H in a trap and in an electric field of 1.5: a lower bound from the local energy, built term by term

An electron moves at distance r from a nucleus of charge 1 fixed at the origin. A harmonic trap of frequency 1.5 is centred on the origin. An electric field of 1.5 is parallel to z. E is the ground-state energy. In atomic units
  H = −∇²/2 + V, with V = −1/r + 3z/2 + 9r²/8.
A large variational calculation gives E ≈ 0.41985 (computed). The task is to prove a lower bound without a basis set.

The configurations are |z| ≤ r. The lowest state is unique and has no nodes, so it is a function of r and z. With Δ = ∇²,
  |∇r|² = 1, |∇z|² = 1, ∇r·∇z = z/r, Δr = 2/r, Δz = 0.

The local energy of φ = exp(−S) is
  W = Hφ/φ = V + ΔS/2 − |∇S|²/2.
For any state ψ of this form, integration by parts gives ⟨ψ|H − W|ψ⟩ = ∫|∇ψ − ψ∇φ/φ|²/2 ≥ 0, so E ≥ inf W (Barta's inequality). Here S must be finite inside the region. It may have cusps, but no kink across a surface, which would add a delta function to W. W is concave in the coefficients of S, so optimizing them is a convex problem with one constraint for each configuration, and only a few constraints are active. Adding a multiple of f to S changes W at the rate Δf/2 − ∇S·∇f. It can raise the best bound by at most its coefficient times the sum of these rates, weighted by the active constraints' Lagrange multipliers. Limits are for ε → 0⁺. Where W diverges, the constraint is that its leading coefficient is not negative, and the rates are those of that coefficient. The rates use the printed coefficients. Multipliers and optimized values are only computed. The multipliers add up to 1, apart from those where W diverges, and negligible ones are left out. “Proved” means that W ≥ the bound, with its denominators cleared, was verified rigorously for all configurations by Bernstein subdivision. Proved bounds are rounded down, and the gaps and their percentages come from the bounds and E as printed.

Start with S = αr + βz, for which
  W = (α − 1)/r − α²/2 − β²/2 − αβz/r + 3z/2 + 9r²/8.
With β = 0.63 and α = 1.6, E ≥ −0.26 is proved, which leaves a gap of 0.68 to the computed E.
At the optimum, the active constraints are:
  (1) r = 0.96, z = −0.96 (along −z): W = −α²/2 + αβ − β²/2 + 25α/24 − 21673/15000, multiplier 0.7
  (2) r = 0.48, z = 0.48 (along +z): W = −α²/2 − αβ − β²/2 + 25α/12 − 8281/7500, multiplier 0.3
Constraint (1) lies on r = ℓ, z = −ℓ for some ℓ, where
  W = (α − 1)/ℓ − (α − β)²/2 − 3ℓ/2 + 9ℓ²/8.

Each new term comes from a scan of simple ones, with constants sized from the variational wave function. Every candidate in turn is added, with all the coefficients roughly optimized, and one is picked by how much of the gap it closes, with a penalty for a long Δf. The other candidates shown are sampled afterwards, favouring those that gain, but leaving out any that beat it or nearly tie. Pairs of the candidates shown are tried too, though some may be skipped. A pair is kept only if it looks clearly better than those tried that include the term picked and have no tiny coefficient. The search also tries dropping a term that it added earlier, or changing any constant in it. These tries are reported only when they are adopted.

Round 1. About 55 candidates are tried for a term γf, including these:
  f = r², Δf = 6.
  f = ln(3 + r), Δf = 2/(r(3 + r)) − 1/(3 + r)².
  f = z²/(0.3 + r), Δf = 2/(0.3 + r) − 6z²/(r(0.3 + r)²) + 2z²/(0.3 + r)³.
  f = z³/r², Δf = 6z/r² − 10z³/r⁴.
  f = r² − z², Δf = 4.
With all the coefficients optimized again:
  f | rates at (1), (2) | weighted sum | best γ | bound
  r² | 1.1, 0.86 | 1.0 | 0.46 | 0.12
  ln(3 + r) | −0.014, −0.083 | −0.035 | −11 | 0.08
  z²/(0.3 + r) | −1.5, −2.5 | −1.8 | −0.067 | −0.15
  z³/r² | 3.05, −6.40 | 0.22 | no gain (meaning under about 1% of what is left to gain)
  r² − z² | 2, 2 | 2 | 0.12 | −0.09
Keep r², so that S = αr + βz + γr².
With γ = 0.46, β = 0.66 and α = 1.04, E ≥ 0.11 is proved, which leaves a gap of 0.31.
At the optimum, the active constraints are:
  (1) r = 1.35, z = −1.35 (along −z): multiplier 0.55
  (2) r = 0.32, z = 0.32 (along +z): multiplier 0.45
Constraint (2) lies on r = ℓ, z = ℓ for some ℓ, where
  W = (α − 1)/ℓ + 3γ + 3ℓ/2 + 9ℓ²/8 − (α + β + 2γℓ)²/2.

Round 2. About 50 candidates are tried for a term δf, including these:
  f = ln(1 + r − z), Δf = 2/(r(1 + r − z)²).
  f = z²/r, Δf = 2/r − 4z²/r³.
  f = z³/(1 + r), Δf = 6z/(1 + r) − 8z³/(r(1 + r)²) + 2z³/(1 + r)³.
  f = z²/(1 + r)², Δf = 2/(1 + r)² − 12z²/(r(1 + r)³) + 6z²/(1 + r)⁴.
With all the coefficients optimized again:
  f | rates at (1), (2) | weighted sum | best δ | bound
  ln(1 + r − z) | −0.82, 3.1 | 0.94 | 0.43 | 0.36
  z²/r | −2.4, −5.1 | −3.6 | −0.054 | 0.26
  z³/(1 + r) | 2.5, 0.080 | 1.4 | 0.098 | 0.20
  z²/(1 + r)² | −0.60, −0.71 | −0.65 | −0.26 | 0.26
Keep ln(1 + r − z), so that S = αr + βz + γr² + δ ln(1 + r − z).
With δ = 0.4, γ = 0.6, β = 0.894 and α = 0.61, E ≥ 0.352 is proved, which leaves a gap of 0.068.
At the optimum, the active constraints are:
  (1) r = 0.81, z = −0.09 (at 96° to +z): multiplier 0.74
  (2) r = 1.33, z = −1.33 (along −z): multiplier 0.22
  (3) r = 0.07, z = −0.07 (along −z): multiplier 0.04

Round 3. About 50 candidates are tried for a term ηf, including these:
  f = 1/(1 + r − z), Δf = −2/(r(1 + r − z)²) + 4/(1 + r − z)³ − 4z/(r(1 + r − z)³).
  f = ln(0.5 + r + z), Δf = 4/(r(1 + 2r + 2z)²).
  f = ln(0.2 + r + z), Δf = 10/(r(1 + 5r + 5z)²).
  f = ln(0.5 + z²), Δf = 2/(0.5 + z²) − 4z²/(0.5 + z²)².
  f = ln(1 + r), Δf = 2/(r(1 + r)) − 1/(1 + r)².
With all the coefficients optimized again:
  f | rates at (1), (2), (3) | weighted sum | best η | bound
  1/(1 + r − z) | 0.323, 0.254, −7.52 | −0.0059 | no gain
  ln(0.5 + r + z) | −1.4, 1.5, 29 | 0.45 | 0.017 | 0.360
  ln(0.2 + r + z) | −2.1, 3.8, 71 | 2.1 | 0.0049 | 0.362
  ln(0.5 + z²) | 2.1, −2.0, 1.8 | 1.2 | 0.014 | 0.366
  ln(1 + r) | −0.419, −0.426, 12.4 | 0.092 | 0.27 | 0.371
Keep ln(1 + r), so that S = αr + βz + γr² + δ ln(1 + r − z) + η ln(1 + r).
With η = 0.27, δ = 0.45, γ = 0.68, β = 0.921 and α = 0.315, E ≥ 0.369 is proved, which leaves a gap of 0.051.
At the optimum, the active constraints are:
  (1) r = 0.64, z = 0 (at 90° to +z): multiplier 0.71
  (2) r = 1.66, z = −1.66 (along −z): multiplier 0.23
  (3) r = 0.14, z = −0.12 (at 149° to +z): multiplier 0.06

Round 4. Try other constants in the term ln(1 + r − z), written as ln(k + r − z):
  k = 0.2: 0.283
  k = 0.5: 0.335
  k = 3: 0.381
  k = 5: 0.364
Keep k = 3, so that S = αr + βz + γr² + δ ln(3 + r − z) + η ln(1 + r).
With η = 0.7, δ = 1.8, γ = 0.75, β = 1.13 and α = −0.27, E ≥ 0.38 is proved, which leaves a gap of 0.040.
At the optimum, the active constraints are:
  (1) r = 0.99, z = −0.49 (at 120° to +z): multiplier 0.83
  (2) r = 0.22, z = 0.12 (at 57° to +z): multiplier 0.17
  (3) r = 2/ε, z = 0 (far away, at 90° to +z): ε²W → 9/2 − 8γ², multiplier 0.018

Round 5. About 40 candidates are tried for a term ζf, including these:
  f = ln(1 + z²), Δf = 2/(1 + z²) − 4z²/(1 + z²)².
  f = ln(1 + r − z).
  f = 1/(1 + r − z).
  f = z/(1 + r), Δf = 2z/(1 + r)³ − 4z/(r(1 + r)²).
With all the coefficients optimized again:
  f | rates at (1), (2), (3) | weighted sum | best ζ | bound
  ln(1 + z²) | 0.30, 0.67, 0 | 0.36 | 0.037 | 0.393
  ln(1 + r − z) | −0.58, 3.5, 0 | 0.11 | 0.070 | 0.384
  1/(1 + r − z) | 0.33, −2.8, 0 | −0.20 | −0.023 | 0.383
  z/(1 + r) | 0.11, −1.5, 0 | −0.16 | −0.25 | 0.411
Keep z/(1 + r), so that S = αr + βz + γr² + δ ln(3 + r − z) + η ln(1 + r) + ζz/(1 + r).
With ζ = −0.25, η = 0.84, δ = 0.85, γ = 0.742, β = 1.06 and α = −0.081, E ≥ 0.4102 is proved, which leaves a gap of 0.0097.
At the optimum, the active constraints are:
  (1) r = 1.24, z = −0.44 (at 111° to +z): multiplier 0.36
  (2) r = 0.49, z = 0.13 (at 75° to +z): multiplier 0.34
  (3) r = 1.28, z = −1.28 (along −z): multiplier 0.17
  (4) r = 0.27, z = −0.27 (along −z): multiplier 0.13

Round 6. About 40 candidates are tried for a term κf, including these:
  f = ln(0.5 + r² − z²), Δf = 8/(1 + 2r² − 2z²)².
  f = ln(0.2 + r² − z²), Δf = 20/(1 + 5r² − 5z²)².
  f = z/(0.3 + r²), Δf = 8r²z/(0.3 + r²)³ − 10z/(0.3 + r²)².
  f = z/(1 + r²), Δf = 8r²z/(1 + r²)³ − 10z/(1 + r²)².
With all the coefficients optimized again:
  f | rates at (1), (2), (3), (4) | weighted sum | best κ | bound
  ln(0.5 + r² − z²) | −2.4, 0.051, 4, 4 | 0.35 | no gain
  ln(0.2 + r² − z²) | −3.1, −0.95, 10, 10 | 1.6 | no gain
  z/(0.3 + r²) | −0.41, −2.6, 0.024, 9.1 | 0.16 | 0.0036 | 0.4109
  z/(1 + r²) | −0.15, −1.1, 0.33, 1.6 | −0.16 | −0.035 | 0.4139
Keep z/(1 + r²), so that S = αr + βz + γr² + δ ln(3 + r − z) + η ln(1 + r) + ζz/(1 + r) + κz/(1 + r²).
With κ = −0.035, ζ = −0.21, η = 0.8, δ = 0.76, γ = 0.735, β = 1.0383 and α = −0.0262, E ≥ 0.4137 is proved, which leaves a gap of 0.0062.

In all, S = −0.0262r + 1.0383z + 0.735r² + 0.76 ln(3 + r − z) + 0.8 ln(1 + r) − 0.21z/(1 + r) − 0.035z/(1 + r²)
gives E ≥ 0.4137. The gap is 0.90% of the first one. Optimized, all the terms give 0.4139, and leaving out one that was added earlier would give:
  without r²: 0.07
  without ln(3 + r − z): 0.366
  without ln(1 + r): 0.329
  without z/(1 + r): 0.395